Weighted clusters for the transverse-field Ising ferromagnet on the bilayer dice lattice, J = (−1, −1, −1), h = 2

Spins 1/2 with Pauli matrices X, Y, Z sit on the infinite bilayer dice lattice. Its 2D cell has six sites (A1, A2, B1 to B4), and B2(1,0) is B2 shifted by (1,0) cells. Each cell's 15 bonds form three symmetry classes:
class 1, J₁ = −1: A1–B2, A1–B2(1,0), A1–B2(0,1), A1–B3, A1–B3(−1,0), A1–B3(0,−1), A2–B1, A2–B1(1,0), A2–B1(0,1), A2–B4, A2–B4(−1,0), A2–B4(0,−1) (in a layer, making separate nets)
class 2, J₂ = −1: B1–B2, B3–B4 (rungs, making dimers)
class 3, J₃ = −1: A1–A2 (rungs, making dimers)
H = Σ J ZᵢZⱼ − h Σ Xᵢ counts each bond once, with h = 2. Bound the ground-state energy per site, e.

Bounds are rounded outwards (lower ones down, upper ones up). Gaps and percentages come from the printed numbers.

Let z₁, z₂, z₃ be the means of ⟨ZZ⟩ over each class and x(A), x(B) those of ⟨X⟩ over each letter's sites. Then e = −2z₁ − (1/3)z₂ − (1/6)z₃ − (2/3)x(A) − (4/3)x(B). A site's X term anticommutes with its half of its bonds, of norm 3.5 at an A site and 2 at a B site. Their squares add, so e ≥ −(1/3)√(2² + 3.5²) − (2/3)√(2² + 2²) ≥ −3.2294.

Any state bounds e from above. These repeat a unit along the given cell vectors, perhaps with commuting or disjoint gates on top, so that interval arithmetic can evaluate them on the infinite lattice.
optimized unit | repeated by | e ≤
six unentangled spins | (1,0) (0,1) | −2.9220
six spins with 15 commuting gates exp(−iθSᶻSᶻ), one a bond, in local axes | (1,0) (0,1) | −2.9257
one 16-site and one 2-site cluster | (1,1) (1,−2) | −2.9247
one 16-site and one 8-site cluster joined by five 4-site and one 3-site gate | (2,−2) (1,1) | −2.9256

For Anderson's cluster bound, spread one cell's total couplings, −12 for z₁, −2 for z₂, −1 for z₃, −4 for x(A) and −8 for x(B), over the matching terms in a cluster, to make an operator W. Averaged over its symmetry copies, ⟨W⟩ = 6e in the ground state, so e ≥ λ/6 for its lowest eigenvalue λ. The weights can be tuned, and other terms added with weights that cancel over equivalent places, since neither changes that average. These are five of 34 clusters tried with tuned weights, each the best trade-off of bound and simplicity in its size range, except II, picked as a weaker contrast:
I, B1 with its four neighbours and one further site: B1, A2, B2, A2(−1,0), A2(0,−1), A1
II, a square with two of its 14 neighbours: A1, A2, B1, B2, B3, B4
III, a class-2 bond with its six neighbours: B1, B2, A1, A2, A1(−1,0), A1(0,−1), A2(−1,0), A2(0,−1)
IV, B1 with its four neighbours and six further sites: B1, B2, A2, A2(−1,0), A2(0,−1), B4(−1,0), B4(0,−1), B4(−1,−1), A1, A1(−1,0), A1(0,−1)
V, a class-3 bond with its twelve neighbours: A1, A2, B1, B2, B3, B4, B1(1,0), B1(0,1), B2(1,0), B2(0,1), B3(−1,0), B3(0,−1), B4(−1,0), B4(0,−1)

The table has certified lower bounds on e, with the number of free weights in brackets. The gap is from a row's best bound to the best trial state's energy, relative to that energy's magnitude, 2.9257.
cluster | sites | bonds by class | equal weights | tuned weights | added pair terms | added three-site terms | gap | seconds
I | 6 | 4+1+1 | −2.9803 | −2.9369 (5) | −2.9349 (18) | −2.9338 (62) | 0.28% | 0.2
II | 6 | 4+2+1 | −2.9586 | none free | none free | none free | 1.1% | <0.1
III | 8 | 6+1+3 | −2.9311 | none free | none free | none free | 0.18% | <0.1
IV | 11 | 12+1+3 | −2.9917 | −2.9291 (5) | −2.9278 (18) | −2.9277 (99) | 0.068% | 29
V | 14 | 12+6+1 | −2.9274 | none free | none free | not run | 0.058% | 4

Number the sites of I from 1 to 6. Each row's terms share its weight evenly.
for | terms | equal weight | mean in a ground state of that W | tuned weight
z₁ | 1–2 | −3 | 0.873 | −4.4
z₁ | 1–4, 1–5 | −6 | 0.851 | −7.5
z₁ | 3–6 | −3 | 0.715 | −0.1
z₂ | 1–3 | −2 | 0.673 | −2
z₃ | 2–6 | −1 | 0.864 | −1
x(A) | 2 | −1 | 0.318 | −1.6
x(A) | 4, 5 | −2 | 0.398 | −2.1
x(A) | 6 | −1 | 0.407 | −0.3
x(B) | 1 | −4 | 0.400 | −7.1
x(B) | 3 | −4 | 0.670 | −0.9
Equal weights let x(B) be 0.400 on site 1 but 0.670 on the equivalent site 3. Tuning gives these two terms the weights −7.1 and −0.90, and both means become 0.495 in a mixture of the tuned W's lowest states. With these rounded weights, interval Cholesky factorization proves W ≥ −17.6217, so e ≥ −2.9370. The table's −2.9369 comes from a separate certificate, with the weights tuned to seven decimals.

The best lower bound is the table's entry for V with equal weights, whose certificate isn't printed. So −2.9274 ≤ e ≤ −2.9257. Quantum Monte Carlo on 864 sites at temperature 1/10 gives an uncertified −2.9256 ± 0.0006, which is 0.0001 above the upper bound, but within its error of it.

Retuning cluster IV, without added terms, at other values of h gives these bounds, beside some of its uncertified means:
h | e ≥ | x(A) | x(B)
0.5 | −2.5268 | 0.07 | 0.12
1 | −2.6072 | 0.15 | 0.25
1.5 | −2.7412 | 0.23 | 0.37
2.5 | −3.1728 | 0.44 | 0.60
3 | −3.4780 | 0.60 | 0.72
4 | −4.2715 | 0.86 | 0.89
Used as a trial state at another h, the original ground state has energy e + (−(1/3)x(A) − (2/3)x(B))(h − 2), which can't be below that row's bound. Since e ≤ −2.9257, h = 2.5 gives (1/3)x(A) + (2/3)x(B) ≤ (−3.1728 + 2.9257)/(−0.5) ≤ 0.495 and h = 1.5 gives (1/3)x(A) + (2/3)x(B) ≥ (−2.7412 + 2.9257)/0.5 ≥ 0.369.